An angle-dependent inverse-square term in three dimensions

(a) In polar coordinates in three dimensions, let K = −∇² − 4/r + V(θ)/r² with V = 1 + (1/4) cos²θ (ħ²/2m = 1). Decide whether K is bounded below on states with L_z = 1, and if so enclose its lowest energy E₀ there.
(b) As in (a), with V = 1 + (1/2) cos²θ.
(c) As in (a), with V = 1 + 4 cos²θ.

Bounds are rounded outwards (lower ones down, upper ones up). Gaps and percentages come from the rounded numbers as printed.

(a) Let Λ be the lowest level with L_z = 1 of the angular operator H = L² + V. The radial problem has Λ/r², so by Hardy's inequality K is bounded below in this sector if Λ > −1/4, and not if Λ < −1/4. Writing ψ = f(θ) sin θ e^(iϕ) turns H into −Δ + V on f, where Δf = f″ + 3f′ cot θ, with weight sin³θ, and V gains the constant 2. With c = cos θ ∈ [−1, 1] and the constant 2 included, V = c²/4 + 3.

For real W(θ), integrating ‖f′ + Wf‖² by parts gives H = A†A + U, with A = d/dθ + W and U = V + div W − W², where div W = W′ + 3W cot θ. As A†A ≥ 0, Λ ≥ inf U, and a number lies under U if the difference can be written with no negative term. With W = ac sin θ, U = a²c⁴ + (−a² + 5a + 1/4)c² + 3 − a, and inf U is largest near a = −0.0497. For W = −(c/20) sin θ,
  div W = 1/20 − c²/4 and W² = c²/400 − c⁴/400
  U = c⁴/400 − c²/400 + 61/20
  U − 4879/1600 = c⁴/400 − c²/400 + 1/1600 = (1/400)(c² − 1/2)² ≥ 0
so Λ ≥ 4879/1600 = 3.049375.

Take f = 1 − c²/30, so that f′ = (c/15) sin θ. Averaging over the normalized measure, ⟨cⁿ⁺²⟩/⟨cⁿ⟩ = (n + 1)/(n + 5) and odd moments vanish, so ⟨c²⟩ = 1/5, ⟨c⁴⟩ = 3/35 and ⟨c⁶⟩ = 1/21. Then
  norm = ⟨c⁴/900 − c²/15 + 1⟩ = 1/10500 − 1/75 + 1 = 10361/10500
  kinetic = ⟨−c⁴/225 + c²/225⟩ = −1/2625 + 1/1125 = 4/7875
  potential = ⟨c⁶/3600 − c⁴/75 + c²/20 + 3⟩ = 1/75600 − 1/875 + 1/100 + 3 = 162479/54000
and Λ ≤ (4/7875 + 162479/54000)/(10361/10500) < 3.049752.

So K is bounded below in this sector. Its Friedrichs extension has E₀ = −16/(1 + 2√(Λ + 1/4))², which increases with Λ: E₀ ≥ −16/(1 + 2√(5279/1600))² > −0.745463 and E₀ ≤ −16/(1 + 2√(615397/186498))² < −0.745396.

So −0.745463 ≤ E₀ ≤ −0.745396, a gap of 0.0090% of the binding energy. Numerically (uncertified) E₀ ≈ −0.7454025. On the same scale the lower bound misses it by 0.0081%, and the upper by 0.00087%.

(b) With c = cos θ ∈ [−1, 1] and the constant 2 included, V = c²/2 + 3.

With W = ac sin θ, U = a²c⁴ + (−a² + 5a + 1/2)c² + 3 − a, and inf U is largest near a = −0.0988. For W = −(c/10) sin θ,
  div W = 1/10 − c²/2 and W² = c²/100 − c⁴/100
  U = c⁴/100 − c²/100 + 31/10
  U − 1239/400 = c⁴/100 − c²/100 + 1/400 = (1/100)(c² − 1/2)² ≥ 0
so Λ ≥ 1239/400 = 3.0975.

Take f = 1 − c²/15, so that f′ = (2c/15) sin θ. Averaging over the normalized measure, ⟨cⁿ⁺²⟩/⟨cⁿ⟩ = (n + 1)/(n + 5) and odd moments vanish, so ⟨c²⟩ = 1/5, ⟨c⁴⟩ = 3/35 and ⟨c⁶⟩ = 1/21. Then
  norm = ⟨c⁴/225 − 2c²/15 + 1⟩ = 1/2625 − 2/75 + 1 = 852/875
  kinetic = ⟨−4c⁴/225 + 4c²/225⟩ = −4/2625 + 4/1125 = 16/7875
  potential = ⟨c⁶/450 − 4c⁴/75 + c²/10 + 3⟩ = 1/9450 − 4/875 + 1/50 + 3 = 71242/23625
and Λ ≤ (16/7875 + 71242/23625)/(852/875) = 35645/11502 < 3.099027.

So K is bounded below in this sector. Its Friedrichs extension has E₀ = −16/(1 + 2√(Λ + 1/4))², which increases with Λ: E₀ ≥ −16/(1 + 2√(1339/400))² > −0.737040 and E₀ ≤ −16/(1 + 2√(77041/23004))² < −0.736775.

So −0.737040 ≤ E₀ ≤ −0.736775, a gap of 0.036% of the binding energy. Numerically (uncertified) E₀ ≈ −0.7368023. On the same scale the lower bound misses it by 0.032%, and the upper by 0.0037%.

(c) With c = cos θ ∈ [−1, 1] and the constant 2 included, V = 4c² + 3.

With W = (bc³ + ac) sin θ, U = b²c⁸ + (2ab − b²)c⁶ + (a² − 2ab + 7b)c⁴ + (−a² + 5a − 3b + 4)c² + 3 − a, and inf U is largest near a = −0.733 and b = −0.0728. For W = (−7c³/100 − 11c/15) sin θ,
  div W = −49c⁴/100 − 1037c²/300 + 11/15 and W² = −49c⁸/10000 − 2933c⁶/30000 − 979c⁴/2250 + 121c²/225
  U = 49c⁸/10000 + 2933c⁶/30000 − 247c⁴/4500 + c²/180 + 56/15
  U − 933/250 = (c² − 1/3)²(49c⁴/10000 + 3031c²/30000 + 1073/90000) + 41c²/18000 + 7/810000 ≥ 0
so Λ ≥ 933/250 = 3.732.

Take f = 1 − c²/3, so that f′ = (2c/3) sin θ. Averaging over the normalized measure, ⟨cⁿ⁺²⟩/⟨cⁿ⟩ = (n + 1)/(n + 5) and odd moments vanish, so ⟨c²⟩ = 1/5, ⟨c⁴⟩ = 3/35 and ⟨c⁶⟩ = 1/21. Then
  norm = ⟨c⁴/9 − 2c²/3 + 1⟩ = 1/105 − 2/15 + 1 = 92/105
  kinetic = ⟨−4c⁴/9 + 4c²/9⟩ = −4/105 + 4/45 = 16/315
  potential = ⟨4c⁶/9 − 7c⁴/3 + 2c² + 3⟩ = 4/189 − 1/5 + 2/5 + 3 = 3044/945
and Λ ≤ (16/315 + 3044/945)/(92/105) = 773/207 < 3.734300.

So K is bounded below in this sector. Its Friedrichs extension has E₀ = −16/(1 + 2√(Λ + 1/4))², which increases with Λ: E₀ ≥ −16/(1 + 2√(1991/500))² > −0.642313 and E₀ ≤ −16/(1 + 2√(3299/828))² < −0.642016.

So −0.642313 ≤ E₀ ≤ −0.642016, a gap of 0.046% of the binding energy. Numerically (uncertified) E₀ ≈ −0.6420407. On the same scale the lower bound misses it by 0.042%, and the upper by 0.0038%.